Casimir inequalities for a spin-½ Heisenberg strip with three sites, one square and five hexagons per cell

Each cell n ∈ ℤ has spins aₙ, bₙ and cₙ of length ½ (ħ = 1), and

H = Σₙ [aₙ·bₙ + aₙ·aₙ₊₁ + bₙ·bₙ₊₁ + bₙ·cₙ₊₁ + cₙ·aₙ₊₂].

Bound the ground-state energy per cell, e, in exact rationals by adding angular momenta.

Bounds and percentage ranges are rounded outwards (lower ends down, upper ends up), but a fraction's decimal after ≈ is rounded to the nearest. The gap and percentages come from the printed bounds.

Averaged over n, let x = ⟨aₙ·bₙ⟩, y = ⟨aₙ·aₙ₊₁ + bₙ·bₙ₊₁⟩/2 and z = ⟨bₙ·cₙ₊₁ + cₙ·aₙ₊₂⟩/2, so that e = x + 2y + 2z. A block here is two groups of spins, with one coupling inside each and one between them. The pairs in a group of total length A add up to [A(A + 1) − Σs(s + 1)]/2, and groups of lengths A ≥ B have a scalar product in [−B(A + 1), AB]. A block's lowest level, averaged over its images under the lattice's symmetries, is a linear inequality on the means, and a linear program combines these.

Single bonds give x ≥ −3/4, y ≥ −3/4 and z ≥ −3/4, so e ≥ −3/4 − 3/2 − 3/2 = −15/4 = −3.75.

Blocks of three spins:
- a₁·(b₁ + a₂) ≥ −½×(1 + 1), so x + y ≥ −1 (the last optimum had −3/2).
- a₂·(a₁ + a₃) ≥ −½×(1 + 1), so y ≥ −1/2 (was −3/4).
- c₂·(b₁ + a₄) ≥ −½×(1 + 1), so z ≥ −1/2 (was −3/4).
Then e = (x + y) + y + 2z ≥ −1 − 1/2 − 1 = −5/2 = −2.5. An optimal point is x = −1/2, y = −1/2, z = −1/2.

Blocks of four spins:
- b₁·(a₁ + b₂ + c₂) ≥ −½×(3/2 + 1), so x + y + z ≥ −5/4 (was −3/2).
- b₂·(b₁ + b₃ + c₃) ≥ −½×(3/2 + 1), so 2y + z ≥ −5/4 (was −3/2).
Then e = (x + y + z) + (1/2)(2y + z) + (1/2)z ≥ −5/4 − 5/8 − 1/4 = −17/8 = −2.125. An optimal point is x = −3/8, y = −3/8, z = −1/2.

Blocks of five spins:
- b₂·(b₁ + a₂ + b₃ + c₃) ≥ −½×(2 + 1), so x + 2y + z ≥ −3/2 (was −13/8).
Then e = (x + 2y + z) + z ≥ −3/2 − 1/2 = −2. An optimal point is x = −1/4, y = −3/8, z = −1/2. Such blocks of six gain nothing in x, y and z alone.

All two-group blocks of up to six among nine consecutive spins (ordered a₁, b₁, c₁, a₂, …), with 16 unknowns, stay at −2.

From above, take products of blocks in which two groups at full length are coupled to their least total spin. The projection theorem gives the moments, and a bond between blocks has their product. Periods of 1, 2 and 3 cells were searched.
- Single spins, repeated every two cells: point a₁, b₂, c₂ up and b₁, c₁, a₂ down. Then x = −1/4, y = −1/4 and z = −1/4, so e ≤ −5/4 = −1.25.
- Pairs: nothing lower was found.
- Up to five spins, repeated every two cells: couple b₁ + a₄ (spin 1) with c₂ to total spin ½, pointing down, so that, for example, ⟨b₁·c₂⟩ = −1/2, ⟨bᶻ₁⟩ = −1/3 and ⟨cᶻ₂⟩ = 1/6; likewise b₂ + a₅ with c₃, pointing up. Then x = −1/9, y = −1/9 and z = −1/2, so e ≤ −4/3 ≈ −1.3333.

Numerically, locally translation-invariant density matrices on 11 spins certify e ≥ −1.847 (1 s for the best cluster tried), and a matrix-product state of bond dimension 32 certifies e ≤ −1.743 (2 s). The gap between the rational bounds −2 and −4/3 is 0.667, about 38% of |e| ≈ 1.743. By the numerical bounds, the rational lower bound's own error is 22 to 39% of that gap.

The matrix-product state has x = −0.309, y = −0.308 and z = −0.409 (uncertified). Its excess over −2, which includes its own error, is the sum of each inequality's slack times its multiplier:

inequality | slack | multiplier | product
x + 2y + z ≥ −3/2 | 0.166 | 1 | 0.166
z ≥ −1/2 | 0.091 | 1 | 0.091

These products, from the rounded means, add up to 0.257.

With coupling J on the z bonds, e = x + 2y + 2Jz. Other blocks then matter too:
- a₂·(a₁ + b₂ + a₃) ≥ −½×(3/2 + 1), so x + 2y ≥ −5/4.

J | optimal x, y, z | e ≥
0 to 1/2 | −1/4, −1/2, −1/4 | −5/4 − (1/2)J
1/2 to 4 | −1/4, −3/8, −1/2 | −1 − J